The transverse-field Ising model on an elongated pentagonal bipyramid, at Γ = 3

With Pauli matrices on 12 sites, H = C − Γ Σ Xᵢ and C = Σ J ZᵢZⱼ over 25 bonds:
J = −1 on the path 1–2–…–5, the path 6–7–…–10, 1–5, 1–6, 1–11, 2–7, 2–11, 3–8, 3–11, 4–9, 4–11, 5–10, 5–11, 6–10, 6–12, 7–12, 8–12, 9–12, 10–12
Bound the lowest energy E₀.

Bounds are rounded outwards (lower ones down, upper ones up), and the values g(b) are rounded down before they are summed. Errors come from the printed bounds.

C is least, −25, in 2 configurations, such as all up. So −25 − 12×3 = −61 ≤ E₀ ≤ −36, the energy with every X = 1. Give each site half of its bonds' energy, of size at most ½Σ|J|. Xᵢ anticommutes with that, so E₀ ≥ −10×√(3² + 2²) − 2×√(3² + 2.5²) ≥ −43.866.

No off-diagonal element is positive, so E₀ ≥ min Hψ/ψ over configurations, for any ψ > 0 (Barta). Take ψ = r^(C/2) with r = 0.8324. If flipping site i raises C by 2bᵢ, then Hψ/ψ = Σ g(bᵢ) with g(b) = −b/2 − 3×0.8324ᵇ, which is at least −3.699 at b = 5, −3.441 at 4, −3.231 at 3, −3.079 at 2, −2.998 at 1, −3 at 0, −3.105 at −1, −3.33 at −2, −3.702 at −3, −4.249 at −4, −5.007 at −5. The worst configuration at each value of C:
C | configurations | down spins of the worst | Hψ/ψ
−25 | 2 | {} | 2g(5) + 10g(4) ≥ −41.808
−17 | 20 | {1} | g(5) + 6g(4) + g(3) + 3g(2) + g(−4) ≥ −41.062
−15 | 6 | {11} | g(5) + 5g(4) + 5g(2) + g(−5) ≥ −41.306
−13 | 30 | {1,2} | g(5) + 4g(4) + 4g(2) + g(1) + 2g(−2) ≥ −39.437
−11 | 80 | {1,11} | g(5) + 4g(4) + 3g(2) + 2g(0) + g(−2) + g(−3) ≥ −39.732
−9 | 130 | {2,6} | 4g(4) + 2g(3) + 2g(2) + 2g(0) + 2g(−4) ≥ −40.882
−7 | 260 | {6,11} | 2g(4) + g(3) + 6g(2) + g(0) + g(−4) + g(−5) ≥ −40.843
−5 | 276 | {1…10} | 10g(2) + 2g(−5) ≥ −40.804
−3 | 450 | {2,6,11} | 2g(4) + g(3) + 3g(2) + 2g(0) + 2g(−2) + g(−3) + g(−4) ≥ −39.961
−1 | 640 | {2,5,6} | 2g(4) + g(3) + 2g(2) + g(1) + 2g(0) + g(−2) + 3g(−4) ≥ −41.346
1 | 670 | {6,8,11} | 5g(2) + g(1) + 3g(0) + 2g(−4) + g(−5) ≥ −40.898
3 | 710 | {2,3,5,6} | g(4) + g(3) + g(2) + 3g(0) + g(−1) + 3g(−2) + 2g(−4) ≥ −40.344
5 | 452 | {2,6,8,11} | 4g(2) + g(1) + 4g(−2) + g(−3) + 2g(−4) ≥ −40.834
7 | 200 | {2,4,6,8} | 2g(2) + 2g(1) + 2g(0) + 2g(−2) + 4g(−4) ≥ −41.81
9 | 120 | {2,4,5,6,8,11} | 2g(1) + 4g(0) + 2g(−2) + 4g(−4) ≥ −41.652
11 | 40 | {2,4,5,6,8} | g(1) + 2g(0) + g(−1) + 5g(−2) + 3g(−4) ≥ −41.5
13 | 10 | {3,5,6,7,9,11} | 2g(−1) + 8g(−2) + 2g(−4) ≥ −41.348
So Barta's bound is E₀ ≥ −41.81.

The eigenvector certifies −39.15342 ≤ E₀ ≤ −39.15341. It has mean X ≈ 0.84, and weight ≈ 0.091 on the 2 minima of C. Optimized Barta and Rayleigh bounds, with sizes counted after symmetry, and errors from that upper end relative to the 3.15341 that it gains below −36:
  log ψ ∝ C (1 parameter): −41.803 (84%) and −38.894 (8.2%)
  a weight per bond (3 parameters): −41.630 (79%) and −38.894 (8.2%)
  + ZᵢZⱼ at distance 2 (6 parameters): −40.456 (41%) and −39.119 (1.1%)
  + all ZᵢZⱼ (8 parameters): −39.892 (23%) and −39.134 (0.62%)
  + any function of each bᵢ (13 parameters): −39.477 (10%) and −39.1476 (0.18%)
Minimizing ⟨H⟩ subject only to ⟨O†O⟩ ≥ 0 needs no enumeration. It gives −39.616 (15%; 26 moments) with O spanned by 1 and single Paulis, −39.616 (15%; 59 moments) with bond ZZ too and −39.209 (1.8%; 384 moments, 1 s) with all bond strings.

The two simple lower bounds at other fields, each retuned:
Γ | anticommutation ≥ | r | Barta ≥ | E₀ ≤
0.25 | −25.19 | 0.481 | −25.15 | −25.09
1 | −27.75 | 0.646 | −26.97 | −26.45
10 | −122.60 | 0.9491 | −121.55 | −120.67